Lower bounds from spin-reflection positivity for an 11-site piece of the square lattice in the Hubbard model

The sites, with one orbital each, lie on a square grid:

 1   2   3   4   5
 6   7   8   9
        10  11

The 14 nearest-neighbour bonds are 1–2–3–4–5, 6–7–8–9, 10–11, 1–6, 2–7, 3–8, 4–9, 8–10 and 9–11. The Hamiltonian is H = −t Σ hᵢⱼ + U Σ nᵢ↑nᵢ↓, where hᵢⱼ = Σσ (c†ᵢσ cⱼσ + h.c.) hops along a bond. Here t = 1 and U = 12, so energies are in units of t.

E(M) is the lowest energy of this finite lattice model with 11 electrons and Sᶻ = M, that is, with total spin at least M. We certify these energies and the spin gap.

Bounds are rounded outwards (lower ones down, upper ones up), unless marked ≈. Differences and percentages come from the printed numbers, and errors marked < are rounded up.

Sites 1, 3, 5, 7, 9 and 10 form one sublattice, against five in the other, and we start from half the difference, M = 1/2. Exchange particles and holes for the down spins, with a sign on one sublattice. A state becomes a 462×462 matrix W, indexed by the occupations a of six up electrons and b of six down holes. H acts as L(W) = TW + WT + D∘W, where T is the spinless hopping, ∘ multiplies entries, and D(a, b) = 72 − 12a·b. The cross term is minus a Gram matrix.

Replacing a Hermitian W by |W| can't raise that term and changes no other, so some lowest state has W₀ ⪰ 0 (Lieb). If W ≻ 0 and L(W) ⪰ eW, then E(1/2) tr(W₀W) = tr(W₀L(W)) ≥ e tr(W₀W). This matrix form of Barta's bound needs only 462×462 factorizations for 213,444 amplitudes. The one-electron levels are ±2.819, ±1.917, ±1.323, ±0.717, ±0.338 and 0. W = 1 has L(W) = 2T, so the lowest six give e ≈ 2×(−7.114) = −14.228. The best determinant found gives −2.28720 and a converged Lanczos vector −2.89561. Errors below are measured from the latter, as shares of the correlation energy between the two, 0.60841.

The matrix exp(−βT) is a projected spin-density-wave state, and multiplying its entries by exp(−gD), a Gutzwiller factor, keeps it positive. With tr W² = 1 and δ = 10⁻⁷ added to the diagonal, the largest e and the Rayleigh quotient bracket E(1/2) (a dash is below −100):

β | g = 0 | g = 0.05 | g = 0.1 | g = 0.2 | g = 0.3
0.07 | [−8.9, −1.6] | [−11.2, −1.0] | [−12.5, −0.6] | [−14, −0.1] | [−15, 0.0]
0.15 | [−4.3, −2.45] | [−8.0, −1.8] | [−10.6, −1.1] | [−14, −0.3] | [−14, −0.1]
0.2 | [−10.4, −2.39] | [−6.3, −2.21] | [−9.5, −1.4] | [−12.7, −0.5] | [−14, −0.1]
0.4 | [−62, 0.4] | [−8.4, −2.46] | [−5.8, −2.30] | [−11.3, −0.9] | [−14, −0.3]
0.7 | [–, 5.8] | [−24, −1.0] | [−5.4, −2.60] | [−9.6, −1.3] | [−12.8, −0.4]
1.5 | [–, 13.3] | [−44, 2.9] | [−14, −1.6] | [−9.1, −1.7] | [−12.0, −0.6]

The best lower bound here, at β = 0.15 and g = 0, errs by 231%, and the best upper bound, at β = 0.7 and g = 0.1, by 49%. Lanczos vectors grown from W = 1 needn't be positive, so δ is tuned for their lower bounds.

steps | least eigenvalue of W | δ | E(1/2) ≥ | error | E(1/2) ≤ | error
4 | 0.009 | 0.01 | −4.81 | 315% | −2.509 | 64%
8 | −0.01 | 0.03 | −6.26 | 553% | −2.755 | 23%
12 | −0.009 | 0.03 | −7.76 | 800% | −2.822 | 12%
16 | −0.008 | 0.03 | −8.04 | 846% | −2.865 | 5.0%
24 | −8×10⁻⁴ | 0.003 | −5.98 | 507% | −2.8891 | 1.1%
32 | −7×10⁻⁴ | 0.003 | −5.92 | 497% | −2.89493 | 0.11%
48 | 10⁻⁴ | 10⁻⁴ | −3.19 | 48% | −2.89561 | <0.002%

After 191 Lanczos steps, W's eigenvalues begin 0.475, 0.236, 0.208, 0.194 and 0.186. With δ = 10⁻⁹ it proves −2.89562 ≤ E(1/2) ≤ −2.89561, in 2.9 s. Other sectors go the same way.

M | size of W | free electrons | E(M) ≥ | E(M) ≤ | E(M) − E(M − 1)
1/2 | 462 | −14.228 | −2.8957 | −2.8956 | –
3/2 | 330 | −13.552 | −2.6585 | −2.6584 | [0.2371, 0.2373]
5/2 | 165 | −12.118 | −2.2887 | −2.2886 | [0.3697, 0.3699]
7/2 | 55 | −9.472 | −1.7364 | −1.7363 | [0.5522, 0.5524]
9/2 | 11 | −5.638 | −1.0049 | −1.0048 | [0.7314, 0.7316]
11/2 | 1 | 0.000 | 0.0000 | 0.0000 | [1.0048, 1.0049]

So the ground state is a doublet, and the lowest state of higher spin is 0.2371 to 0.2373 above it, against 0.676 for free electrons.